Is Seidl's plan optimal for five particles with a Gaussian repulsion?

On a continuous line, the unit cells from x = 0 to 12 have constant densities ρ = A 0.6, B 0.4, C 0.2, D 0.2, E 0.4, F 0.6, G 0.75, H 0.65, J 0.45, K 0.25, L 0.2, M 0.3. Pairs at distance d repel with w = exp(−d²/12.25). V is the least mean repulsion of any plan, a joint distribution of the 5 positions with density ρ.

Bounds on V are rounded outwards (lower ones down, upper ones up), and percentages come from the printed numbers. Numbers after “at least” are rounded down, and those after “within” up, as is the constant κ.

With ∫xρ = 28.7 and ∫x²ρ ≈ 216.4667, the mean d² of a pair is at most (1/2)(216.4667 − 823.69/5) ≈ 25.864, which would need a fixed centre of mass. As w is falling and convex in d², V ≥ 1.210.

The running totals of ρ are 0.6, 1, 1.2, 1.4, 1.8, 2.4, 3.15, 3.8, 4.25, 4.5, 4.7, 5. Seidl's plan puts particles where they reach t, t + 1, t + 2, t + 3 and t + 4, for t uniform in (0, 1), moving linearly through
t | positions | repulsion, at the unrounded positions
0 | 0, 2, 5.33, 6.8, 8.44 | 3.530
0.15 | 0.25, 2.75, 5.58, 7, 8.78 | 3.581
0.2 | 0.33, 3, 5.67, 7.08, 8.89 | 3.604
0.25 | 0.42, 3.25, 5.75, 7.15, 9 | 3.631
0.4 | 0.67, 4, 6, 7.38, 9.6 | 3.592
0.5 | 0.83, 4.25, 6.13, 7.54, 10 | 3.499
0.6 | 1, 4.5, 6.27, 7.69, 10.5 | 3.366
0.7 | 1.25, 4.75, 6.4, 7.85, 11 | 3.276
0.8 | 1.5, 5, 6.53, 8, 11.33 | 3.264
1 | 2, 5.33, 6.8, 8.44, 12 | 3.178
Integrating over t gives V ≤ 3.4352. The plan would be optimal if w were convex in d, but w is concave below d ≈ 2.47. The tangent at d = 3.93 stays under w down to 0, and using it on that stretch makes w convex and gives V ≥ 3.1505. The two differ because neighbours come within 1.39.

A plan on cell centres becomes a continuous one, with the same distances, when all particles slide together across their cells. This one gives V ≤ 3.460:
probability | cells | d | repulsion, rounded
0.05 | ACFHJ | 2, 5, 7, 8, 3, 5, 6, 2, 3, 1 | 3.660
0.15 | ACGGK | 2, 6, 6, 9, 4, 4, 7, 0, 3, 3 | 3.348
0.05 | ADFJJ | 3, 5, 8, 8, 2, 5, 5, 3, 3, 0 | 3.561
0.1 | ADGGK | 3, 6, 6, 9, 3, 3, 6, 0, 3, 3 | 3.558
0.05 | ADGHL | 3, 6, 7, 10, 3, 4, 7, 1, 4, 3 | 2.992
0.15 | AEFJJ | 4, 5, 8, 8, 1, 4, 4, 3, 3, 0 | 3.834
0.05 | AEGHM | 4, 6, 7, 11, 2, 3, 7, 1, 5, 4 | 2.884
0.1 | BEGHM | 3, 5, 6, 10, 2, 3, 7, 1, 5, 4 | 3.205
0.1 | BEHHM | 3, 6, 6, 10, 3, 3, 7, 0, 4, 4 | 3.105
0.15 | BFFHL | 4, 4, 6, 9, 0, 2, 5, 2, 5, 3 | 3.778
0.05 | BFGHM | 4, 5, 6, 10, 1, 2, 6, 1, 5, 4 | 3.472

For a lower bound, take any plan and round each coordinate up or down at random, independently and without bias, to a mesh of spacing h. That adds a variance of h²/6 on average, so if w″ ≤ κ the repulsion rises by at most κh²/6 for each pair, or 5κh²/3 in all. Here w″ peaks at d² = 18.375, and κ = 0.0729 suffices. Whatever the plan, each cell's weight goes equally to its ends, giving node occupations m. So for any potential u on the nodes, the rounded plan costs at least the mesh bound, Σmu + min(repulsion − Σu), minimized over all their configurations. For h = 1, with an optimal u rounded:
x = 0, 1, 2, 3, 4, 5, 6, 7, 8, 9, 10, 11, 12: m = 0.3, 0.5, 0.3, 0.2, 0.3, 0.5, 0.675, 0.7, 0.55, 0.35, 0.225, 0.25, 0.15; u = 0.369, 0.685, 1.033, 1.214, 1.49, 1.76, 1.916, 1.889, 1.692, 1.26, 0.774, 0.321, 0
Rounded down, Σmu is 6.5745 and the minimum is −3.1702, with particles at 2, 2, 6, 7 and 9.

Finer meshes, with upper bounds from sliding plans across cells of side h (the best of which stands for V in gap/V), give
h | nodes | mesh bound | 5κh²/3, rounded up | V ≥ | V ≤ | gap/V | time
1 | 13 | 3.404 | 0.122 | 3.282 | 3.460 | 5.2% | 0.03 s
1/2 | 25 | 3.418 | 0.031 | 3.387 | 3.434 | 1.4% | 0.2 s
1/4 | 49 | 3.4226 | 0.0076 | 3.4150 | 3.4260 | 0.32% | 4 s

In the finest mesh plan, particles can coincide, and the centre of mass has variance 0.32, against 0.49 in Seidl's. A particle's mean distance to its nearest neighbour, by its cell, is (uncertified)
cell | A | B | C | D | E | F | G | H | J | K | L | M
Seidl's plan | 2.92 | 3.46 | 2.33 | 2.33 | 1.77 | 1.44 | 1.45 | 1.42 | 1.66 | 2.15 | 2.81 | 3.38
mesh plan | 3.15 | 3.12 | 1.94 | 2.42 | 1.84 | 1.00 | 0.79 | 1.13 | 0.76 | 2.58 | 2.94 | 3.79

The best of these bounds are 3.4150 ≤ V ≤ 3.4260, so Seidl's plan is too high by at least 0.26%. Changing the range in w = exp(−d²/s), and taking the better of the mesh h = 1/4 and the bounds from Seidl's plan:
s | V ≥ | V ≤ | Seidl's plan | which is
1 | 0.1824 | 0.1825 | 0.1825 | optimal, as the tangent at d = 1.13 leaves w unchanged at all its distances
4 | 1.3839 | 1.4054 | 1.4054 | within 1.6%, but not proved optimal
30.25 | 5.4983 | 5.5045 | 5.5690 | too high by at least 1.1%
110.25 | 8.1138 | 8.1168 | 8.1784 | too high by at least 0.75%